Confining the equilibrium size of ¹Σ⁺ in two electrons on charges 1/2, 1/2, 1/2 and 1/3 (line)

Two electrons move in the continuum around fixed point charges: X(1), X(2), X(3) and X(4) lie on a line in that order, with spacing R. In atomic units Ĥ = h₁ + h₂ + 1/r₁₂ + C/R, with h = −∇²/2 − (1/2)/r_X(1) − (1/2)/r_X(2) − (1/2)/r_X(3) − (1/3)/r_X(4). Here C/R is the centres' exact repulsion, so C is (1/6)/1 + 2·(1/4)/1 + (1/6)/2 + (1/4)/2 + (1/6)/3 ≈ 0.931. The point group is C∞v, of whose rotations about the z axis only multiples of 45° are used to sort the states. E(R) is the lowest level in ¹Σ⁺ (totally symmetric). Where is its minimum, with the shape held fixed?

Bounds are rounded outwards (lower ones down, upper ones up), C is rounded down in the bound for small R, and each chord's constant term comes from its rounded slope. Gaps and percentages come from the printed numbers, and the gaps are rounded up.

At each size, h is replaced by certified lower bounds on its levels, and 1/r₁₂ by the smaller (Q r₁₂ Q)⁻¹ on a set Q of orbital pairs. That is Bazley's lower bound on E, and it also gives a ρ below the next level. A normalized ψ of K correlated Gaussians gives the upper bound λ, with residual r = (Ĥ − λ)ψ. For a shift c that makes Ĥ + c positive, (Ĥ − E)(Ĥ − ρ)/(Ĥ + c) ≥ 0. This weighted form of Temple's inequality puts E within the gap μ(ρ + c)/(ρ − λ) of λ, for a certified μ ≥ ⟨r|(Ĥ + c)⁻¹|r⟩, rounded up far enough to cover the rounding of λ. An uncertified scan with a small basis locates the well and guides the choice of sizes. At R = 1.68, where ρ = −0.304 and c = 1.637:

K | λ | weighted gap
8 | −0.474 | 0.0161·1.333/0.170 ≤ 0.127
16 | −0.4803 | 0.00447·1.333/0.1763 ≤ 0.0338
32 | −0.48182 | 0.000935·1.333/0.17782 ≤ 0.00701
64 | −0.48214 | 0.000147·1.333/0.17814 ≤ 0.00110
128 | −0.482192 | 1.51×10⁻⁵·1.333/0.178192 ≤ 0.000113
256 | −0.4821973 | 1.77×10⁻⁶·1.333/0.1781973 ≤ 0.0000133

The well's lowest upper bound is U = −0.4821973, at R = 1.68. Other sizes, each with its own c, can do with fewer Gaussians where they lie well above that:

R | Bazley | ρ | K | λ | weighted gap | best lower bound L | seconds
0.5 | 0.0876 | 0.474 | 8 | 0.115 | 0.0134·2.933/0.359 ≤ 0.110 | 0.0876 | 8.4
1.05 | −0.4377 | −0.174 | 32 | −0.42479 | 0.000757·1.77/0.25079 ≤ 0.00535 | −0.43014 | 7.6
1.48 | −0.4896 | −0.282 | 128 | −0.478859 | 1.48×10⁻⁵·1.44/0.196859 ≤ 0.000109 | −0.478968 | 19
1.62 | −0.4911 | −0.298 | 256 | −0.4819409 | 1.56×10⁻⁶·1.358/0.1839409 ≤ 0.0000116 | −0.4819525 | 44
1.66 | −0.4911 | −0.302 | 256 | −0.4821706 | 1.71×10⁻⁶·1.348/0.1801706 ≤ 0.0000128 | −0.4821834 | 41
1.68 | −0.4910 | −0.304 | 256 | −0.4821973 | 1.77×10⁻⁶·1.333/0.1781973 ≤ 0.0000133 | −0.4822106 | 48
1.698 | −0.4909 | −0.305 | 256 | −0.4821747 | 1.58×10⁻⁶·1.337/0.1771747 ≤ 0.0000120 | −0.4821867 | 37
1.74 | −0.4904 | −0.308 | 256 | −0.4819633 | 1.78×10⁻⁶·1.308/0.1739633 ≤ 0.0000134 | −0.4819767 | 43
1.9 | −0.4868 | −0.318 | 128 | −0.479501 | 1.83×10⁻⁵·1.243/0.161501 ≤ 0.000141 | −0.479642 | 20
2.6 | −0.4591 | −0.335 | 64 | −0.45470 | 0.000210·0.888/0.11970 ≤ 0.00156 | −0.45626 | 12
5.5 | −0.3624 | −0.309 | 8 | −0.3542 | 0.0110·0.682/0.0452 ≤ 0.1660 | −0.3624 | 8.5
12 | −0.2970 | −0.281 | 8 | −0.2923 | 0.00182·0.702/0.0113 ≤ 0.1131 | −0.2970 | 13

Scaling lengths by R turns R²Ĥ into a kinetic energy plus R times a fixed potential, so R²E is concave and lies above its chords. Between sizes a and b, R²(E − U) is therefore at least its own chord less |U|(R − a)(b − R). Give each size with L > U the reach w = R√((L − U)/|U|), rounded down. By Cauchy–Schwarz, E stays above U between two sizes whose reaches add up to more than the step between them:

R | L − U | w | w + next w, against the step
0.5 | 0.5697973 | 0.543 | 0.887 > 0.55
1.05 | 0.0520573 | 0.344 | 0.465 > 0.43
1.48 | 0.0032293 | 0.121 | 0.1575 > 0.14
1.62 | 0.0002448 | 0.0365 | 0.04541 > 0.04
1.66 | 0.0000139 | 0.00891 | —
1.68 | −0.0000133 | no reach | —
1.698 | 0.0000106 | 0.00796 | 0.04516 > 0.042
1.74 | 0.0002206 | 0.0372 | 0.1752 > 0.16
1.9 | 0.0025553 | 0.138 | 0.741 > 0.7
2.6 | 0.0259373 | 0.603 | 3.343 > 2.9
5.5 | 0.1197973 | 2.74 | 10.17 > 6.5
12 | 0.1851973 | 7.43 | —

For small R, uniting the centres and dropping the electrons' repulsion (1s², charge 11/6) gives E ≥ −121/36 + 0.9305/R, which is at least −0.26 up to R = 0.3. Its reach there is 0.203, and 0.746 > 0.2 joins it to R = 0.5. For large R, the lowest level of h is above −0.2232 at R = 12 and never falls on stretching (Lieb and Simon), so from there on E ≥ −0.4464 > U. Over all R, then, E is lowest between R = 1.66 and 1.698 (±1.1%). The chords there, rounded down to R²E ≥ 1.3510850 − 1.6143311R and 1.3691418 − 1.6250792R, keep E above −0.482218 and −0.482215, so that minimum is in [−0.482218, −0.4821973]. The minimum is between 0.2321973 and 0.232218 below separated centres with one 1s electron on a charge 1/2 and one 1s electron on another charge 1/2 (−1/8 − 1/8 = −0.25), a depth known to ±0.0045%. Other ways of breaking up, or of changing shape, may lie lower. Bazley's bounds alone first exceed U at R = 1.05 and 2.6, going outwards.